An electron and a repulsive charge in a hard sphere with a magnetic field

In atomic units and without spin, H = ½(p + A)² + 1/r, with A = (−y, x, 0), in the continuum ball r < 3, with ψ = 0 at its wall. Enclose E, the lowest level with L_z = 0 and odd parity in z. Levels are counted within that sector.

Bounds are rounded outwards (lower ones and floors down, upper ones up). Gaps come from the printed numbers.

Split off U = 0.5(x² + y²), which is at least 0 in the ball. The rest, including L_z, separates, and local energies bound its first levels:
level | orbital | at least
1 | 2p | 1.720
2 | 4f | 3.214
3 | 3p | 4.083

Try f = r(3 − r)Y(1, 0), where Y(ℓ, m) are normalized spherical harmonics with Condon–Shortley signs.
  (x² + y²)Y(1, 0) = r²[(2/5)Y(1, 0) − (2√21/35)Y(3, 0)], and ⟨r²⟩ = 15/4.
With ⟨½p²⟩ = 7/6 and ⟨1/r⟩ = 7/12, E ≤ 7/6 + 7/12 + 0.75 ≤ 2.500, and the variance is 0.8954. Temple's bound E ≥ ⟨H⟩ − variance/(ρ − ⟨H⟩) needs a floor ρ under level 2 but above ⟨H⟩, and 3.214 is one.

To raise it, replace U by sU, so that every level rises with s. A floor ρ for one level then stays valid at larger s. There, each negative root of (H − ρ)v = μ(H − ρ)²v in a basis gives a floor ρ + 1/μ for one of the levels below (Lehmann). With 56 polynomials, and each s chosen beforehand from their Ritz values:
s | floor used | new floors, from level 1 | seconds, given the matrices
0.95 | 4.083 for level 3 | 2.263, 4.042 | 0.004
With ρ = 4.042 as the floor for level 2, the single function f gives E ≥ 2.5000 − 0.8954/1.542 ≥ 1.91. Four orthogonal functions, each normalized, do better:
function | row of H | row of H² | coefficient
r(3 − r)Y(1, 0) | 2.5000, 0.4562, −0.5427, 0 | 7.145, 5.052, −4.237, −1.314 | 20
r(3 − r)(r − 15/8)Y(1, 0) | 0.4562, 5.0952, −0.4204, −0.4039 | 5.052, 33.827, −5.288, −7.368 | −4
r³(3 − r)Y(3, 0) | −0.5427, −0.4204, 4.7831, 1.5628 | −4.237, −5.288, 29.435, 34.884 | 3
r³(3 − r)(r − 9/4)Y(3, 0) | 0, −0.4039, 1.5628, 9.1046 | −1.314, −7.368, 34.884, 137.767 | −1
That mixture has ⟨H⟩ ≈ 993.0413/426 ≈ 2.3311, ⟨H²⟩ ≈ 2396.378/426 ≈ 5.625 and variance 0.191, so 2.21 ≤ E ≤ 2.34.

Lehmann's lower bound is Temple's for the best mixture. Here it and Ritz's upper bound use polynomials in r, x, y and z that vanish at the wall, and Δ ≈ 1.79 is the distance to level 2.
degree | functions | Lehmann from 3.214 | Lehmann from 4.042 | Ritz | gap/Δ | seconds, given the matrices
2 | 1 | 1.2 | 1.91 | 2.51 | 0.34 | 0.004
3 | 2 | 1.98 | 2.20 | 2.43 | 0.13 | 0.004
4 | 4 | 2.13 | 2.246 | 2.317 | 0.040 | 0.005
5 | 6 | 2.269 | 2.2845 | 2.2914 | 0.0039 | 0.005
6 | 9 | 2.274 | 2.2846 | 2.2881 | 0.0020 | 0.004
8 | 16 | 2.28624 | 2.28646 | 2.28663 | 9.5e-5 | 0.005
10 | 25 | 2.2865948 | 2.2865967 | 2.2865988 | 1.2e-6 | 0.005
12 | 36 | 2.286598543 | 2.286598553 | 2.286598565 | 6.7e-9 | 0.006

The best function has ⟨x² + y²⟩ ≈ 0.906 (f has 1.50), and its largest weights are 0.94027 on Y(1, 0), 0.05861 on Y(3, 0), 0.00111 on Y(5, 0) and 9.8e-6 on Y(7, 0) (uncertified).

Scaling the applied field:
factor | steps in s | level 2's floor before | after | lower | upper
0.1 | 0 | 3.214 | 3.214 | 1.72775 | 1.72776
0.3 | 0 | 3.214 | 3.214 | 1.78412 | 1.78413
0.7 | 1 | 3.214 | 3.701 | 2.03126 | 2.03127
1 | 1 | 3.214 | 4.042 | 2.28659 | 2.28660
1.3 | 2 | 3.214 | 4.409 | 2.56751 | 2.56752